Three spin-½ fermions on a ring with two barriers

Three spin-½ fermions (ħ = m = 1) move in the continuum on a ring of circumference 16, with −8 ≤ x ≤ 8, in the potential v(x) = 2χ[−4.25, −3.75] + 0.2χ[3.75, 4.25], where χ is 1 on its interval and 0 elsewhere. They have the Gaussian repulsion w(r) = 2 exp(−r²) along the chord r = (16/π)|sin(πΔx/16)|. E is the lowest doublet without flux. What does a flux Φ of half a quantum do?

Bounds, including those on one-particle levels, are rounded outwards (lower ones down, upper ones up). Gaps come from the printed numbers.

The lowest one-particle levels are:
Φ | orbital | free wavenumber | energy to first order in v | certified at least
0 | 1 | 0 | 0 + 0.069 | 0.025
0 | 2, 3 | ±(1/8)π | 0.077 + 0.069 ± 0.068 | 0.077, 0.155
0 | 4, 5 | ±(1/4)π | 0.308 + 0.069 ± 0.067 | 0.310, 0.416
½ | 1, 2 | ±(1/16)π | 0.019 + 0.069 ± 0.056 | 0.030, 0.063
½ | 3, 4 | ±(3/16)π | 0.173 + 0.069 ± 0.055 | 0.186, 0.257
Dropping w gives E ≥ 2 × 0.025 + 0.077 = 0.127.

A preliminary trial state gives E ≤ 0.31. Bazley's inequality w ≥ P[P(w + c)⁻¹P]⁻¹P − c holds for any projection P and shift c > 0. If P keeps the orbital products with energy under the cutoff 0.31 + 3c, all others stay at or above 0.31, and a finite matrix gives the bound. Projected singly, the pairs in the orbitals (1,1,2), even or odd under exchange, would trade means for harmonic means:
pair | number | ⟨w⟩ | 1/⟨1/(w + 0.05)⟩ − 0.05
(1,1) even | 1 | 0.277 | 0.020
(1,2) odd | 1.5 | 0.246 − 0.239 ≈ 0.007 | 0.001
(1,2) even | 0.5 | 0.246 + 0.239 ≈ 0.485 | 0.048
First order is about 0.127 + 0.277 + 1.5 × 0.007 + 0.5 × 0.485 ≈ 0.657. The cutoff 0.46 keeps eleven doublets and gives 0.192. The best trial state's main configurations in the first eight orbitals have these uncertified weights.
orbitals | energy | in that matrix's lowest state | in the best trial state
(1,1,2) | 2 × 0.025 + 0.077 = 0.127 | 0.9772 | 0.6085
(2,3,3) | 0.077 + 2 × 0.155 = 0.387 | 0.0128 | 0.1280
(1,2,3) | 0.025 + 0.077 + 0.155 = 0.257 | 0.0078 | 0.0715
(1,3,4) | 0.025 + 0.155 + 0.310 = 0.490 | left out | 0.0547
(1,2,5) | 0.025 + 0.077 + 0.416 = 0.518 | left out | 0.0497
(1,1,4) | 2 × 0.025 + 0.310 = 0.360 | 0.0022 | 0.0349
(2,4,4) | 0.077 + 2 × 0.310 = 0.697 | left out | 0.0143
all others | – | under 0.0005 | 0.0384

Rayleigh–Ritz gives upper bounds, and gaps are relative to w's effect, 0.173.
c | cutoff | states | lower | upper | gap | time
0.05 | 0.46 | 11 | 0.19 | 0.34 | 87% | 60 ms
0.2 | 0.91 | 43 | 0.268 | 0.314 | 27% | 60 ms
0.5 | 1.81 | 137 | 0.2936 | 0.3020 | 4.9% | 0.10 s
1 | 3.31 | 360 | 0.2983 | 0.3001 | 1.0% | 0.17 s
2 | 6.31 | 980 | 0.29936 | 0.29954 | 0.10% | 0.93 s
So 0.29936 ≤ E ≤ 0.29954. The trial state has ⟨Σw⟩ ≈ 0.0468 and largest natural occupations 1.499, 0.957, 0.413, 0.085.

The same method encloses the other states.
state | bound without w | main orbitals and weight | lower | upper | minus E
lowest quartet at Φ = 0 | 0.257 | (1,2,3), 98% | 0.296094 | 0.296170 | [−0.003446, −0.003190]
lowest doublet at Φ = ½ | 0.123 | (1,1,2), 59% | 0.29005 | 0.29026 | [−0.00949, −0.00910]
lowest quartet at Φ = ½ | 0.279 | (1,2,3), 98% | 0.317437 | 0.317498 | [0.017897, 0.018138]
The flux lowers the ground state by between 0.005834 and 0.006120. The ground state is a quartet at Φ = 0 and a doublet at Φ = ½.

Other repulsions give:
w | ground state at Φ = 0 | at Φ = ½ | shift
0.2 exp(−r²) | doublet [0.17429, 0.17443] | doublet [0.16946, 0.16960] | [−0.00497, −0.00469]
0.5 exp(−r²) | doublet [0.22057, 0.22092] | doublet [0.21464, 0.21498] | [−0.00628, −0.00559]
exp(−r²) | doublet [0.26270, 0.26312] | doublet [0.25495, 0.25540] | [−0.00817, −0.00730]
3 exp(−r²) | quartet [0.30764, 0.30817] | doublet [0.30703, 0.30792] | [−0.00114, 0.00028]